Bose–Hubbard model on the chain at fixed chemical potential: moment bootstrap

Each site of the infinite chain holds any number of bosons, n = b†b. A site has 2 neighbours.
H = −Σ_⟨ij⟩ (b_i†b_j + h.c.) + 8 Σ n_i(n_i − 1) − 6 Σ n_i.
Bound e, the lowest energy per site over all particle numbers.

Bounds and proved ranges are rounded outwards (lower ends down, upper ends up). Gaps come from the rounded bounds.

For a first lower bound, dropping (b_i − b_j)†(b_i − b_j) ≥ 0 from every bond leaves 8n(n − 1) − 8n on each site. For n = 0, 1, 2, … this convex function starts 0, −8, 0, 24, so e ≥ −8.

Trial states give the upper bounds −6 from mean-field theory, which has n = 1; −6.18602 from a product of clusters of 4 sites; −6.12989, −6.24896, −6.24897 and −6.24897 from matrix-product states of bond dimension 2, 4, 8 and 12.

The bootstrap works with the moments of a large periodic lattice's ground state, which stays a ground state when averaged over the space group, complex conjugation and the global phase. Let 1 be a neighbour of site 0, and average over the choices. Then
e = −6⟨n⟩ + 8⟨b†²b²⟩ − 2⟨b₀†b₁⟩.
Minimizing this under constraints that the ground state obeys gives a lower bound. For any operators O, the matrix ⟨O†O′⟩ is positive (positivity), and ⟨[H, O]⟩ = 0 (stationarity). As no O can lower the energy, the matrix G(O, O′) = ½⟨O†[H, O′] + O′†[H, O]⟩ is positive too (stability). For example,
G(b, b) = 6⟨n⟩ − 16⟨b†²b²⟩ + 2⟨b₀†b₁⟩
G(b†, b†) = −6 + 26⟨n⟩ + 16⟨b†²b²⟩ − 2⟨b₀†b₁⟩
G(n, n) = 2⟨b₀†b₁⟩
G(b², b²) = −4⟨b†²b²⟩ − 32⟨b†³b³⟩ + 4⟨b₀†²b₀b₁⟩
G(b†b², b†b²) = −10⟨b†²b²⟩ − 42⟨b†³b³⟩ − 16⟨b†⁴b⁴⟩ + 4⟨b₀†²b₀b₁⟩ + 2⟨b₀†³b₀²b₁⟩
G(b†², b†²) = 8 + 208⟨n⟩ + 196⟨b†²b²⟩ + 32⟨b†³b³⟩ − 8⟨b₀†b₁⟩ − 4⟨b₀†²b₀b₁⟩
G(b, b†b²) = −10⟨b†²b²⟩ − 16⟨b†³b³⟩ + 2⟨b₀†²b₀b₁⟩

The first rung is positivity for the operators 1, b₀², b₀³, and b, b† and n on site 0 and its 2 neighbours. Later rungs add stationarity and stability, which grow with the moments in use, and these groups of operators with their adjoints (not counting any that the first rung has):
hops (16 operators): b_i†b_j, n_j on bonds with an end within two steps
far (24 operators): b within seven steps
two-step (6 operators): b_i†b_k for two-step paths that contain site 0
cubics (70 operators): b_i, n_i b_i, n_i b_j, b_i†b_j² on the hops' bonds
pairs (25 operators): b_i², b_i b_j there
quartics (37 operators): b_i†²b_i², b_i†²b_i b_j, n_i n_j there
integers: ⟨O†(n₀ − m)(n₀ − m − 1)O′⟩ is positive, for m = 0…3 and O of degree 2 or less
Each dual certificate is checked in interval arithmetic. Its residual is controlled by a priori bounds ⟨b†ᵏbᵏ⟩ ≤ 1.5, 0.75, 0.17, 0.065, … for k = 1, 2, …, which follow from G(bᵏ, bᵏ) ≥ 0.

Each row keeps the earlier constraints. Where there was a choice, the first column shows the gap that each candidate would leave, and the best was taken. Gaps to −6.24897 are relative to the size of the best trial state's hopping energy, which is 0.496.
gap if added | added | moments | largest matrix | e ≥ | gap | seconds (other candidates excluded)
– | first rung | 7 | 4 | −8.00001 | 353% | 0.03
– | stationarity and stability | 10 | 4 | −8.00001 | 353% | 0.04
hops 29%, far 353%, two-step 257%, cubics 19%, pairs 353%, quartics 353%, integers 353% | cubics | 118 | 38 | −6.34452 | 19% | 0.1
hops 7.8%, far 19%, two-step 18%, pairs 13%, quartics 7.2%, integers 1.8% | integers | 533 | 38 | −6.25785 | 1.8% | 1
hops 1.3%, far 1.7%, two-step 1.6%, pairs 1.5%, quartics 1.7% | hops | 626 | 38 | −6.25546 | 1.3% | 2
far 1.2%, two-step 0.88%, pairs 1.1%, quartics 0.96% | two-step | 674 | 38 | −6.25332 | 0.88% | 2
far 0.81%, pairs 0.82%, quartics 0.29% | quartics | 778 | 63 | −6.25043 | 0.29% | 2
far 0.25%, pairs 0.26% | far | 883 | 63 | −6.25019 | 0.25% | 3
– | pairs | 956 | 63 | −6.25007 | 0.22% | 4
The last rung has 93 stationarity equations. Its gap is 13% without stability, 1.2% without hops, 1.0% without cubics, 0.76% without quartics, 0.75% without two-step, 0.35% without integers, 0.27% without stationarity, 0.26% without far and 0.25% without pairs.

Some optimal moments of the first and last rungs follow. They are uncertified, and quantities at an optimum use their unrounded values. Extremizing a moment on the last rung, with the energy held below the best trial state's, proves a range for it. A dash marks a first-rung moment that isn't in e.
moment | first rung | last rung | proved range
⟨n⟩ | 1.00001 | 0.99988 | 0.99939 to 1.00030
⟨b†²b²⟩ | 0.0000 | 0.0314 | 0.0305 to 0.0319
⟨b₀†b₁⟩ | 1.0000 | 0.2511 | 0.2466 to 0.2531
⟨n₀n₁⟩ | – | 0.9846 | 0.9835 to 0.9857
⟨b†³b³⟩ | – | 0.00025 | 0.00020 to 0.00028
At the last optimum, G(b, b†b²)² ≤ G(b, b) G(b†b², b†b²) reads 0.0622² ≤ 6.00 × 0.191. The bounds leave open whether the density is exactly 1. Maximizing e under the same constraints, with no trial state, gives e ≤ −6.17641. In all, −6.25007 ≤ e ≤ −6.24897. Fitted to the last rung's moments, the operator A ≈ b₀ + 18.1n₀b₀ − 1.94 Σ_j b_j − 0.33n₀ Σ_j b_j − 1.76 Σ_j n_j b_j has ⟨A†A⟩ = 0.060 before rounding, against 1.0 for its first term alone, so its square is a nearly tight constraint.

With stationarity, stability, cubics, integers and hops added, at other chemical potentials:
coefficient of Σ n | e ≥ | trial state's e | ⟨n⟩
−2 | −2.2580 | −2.2489 | 0.921 to 1.001
−10 | −10.2586 | −10.2489 | 0.9989 to 1.0057
−14 | −14.83 | −14.65 | 1.18 to 1.56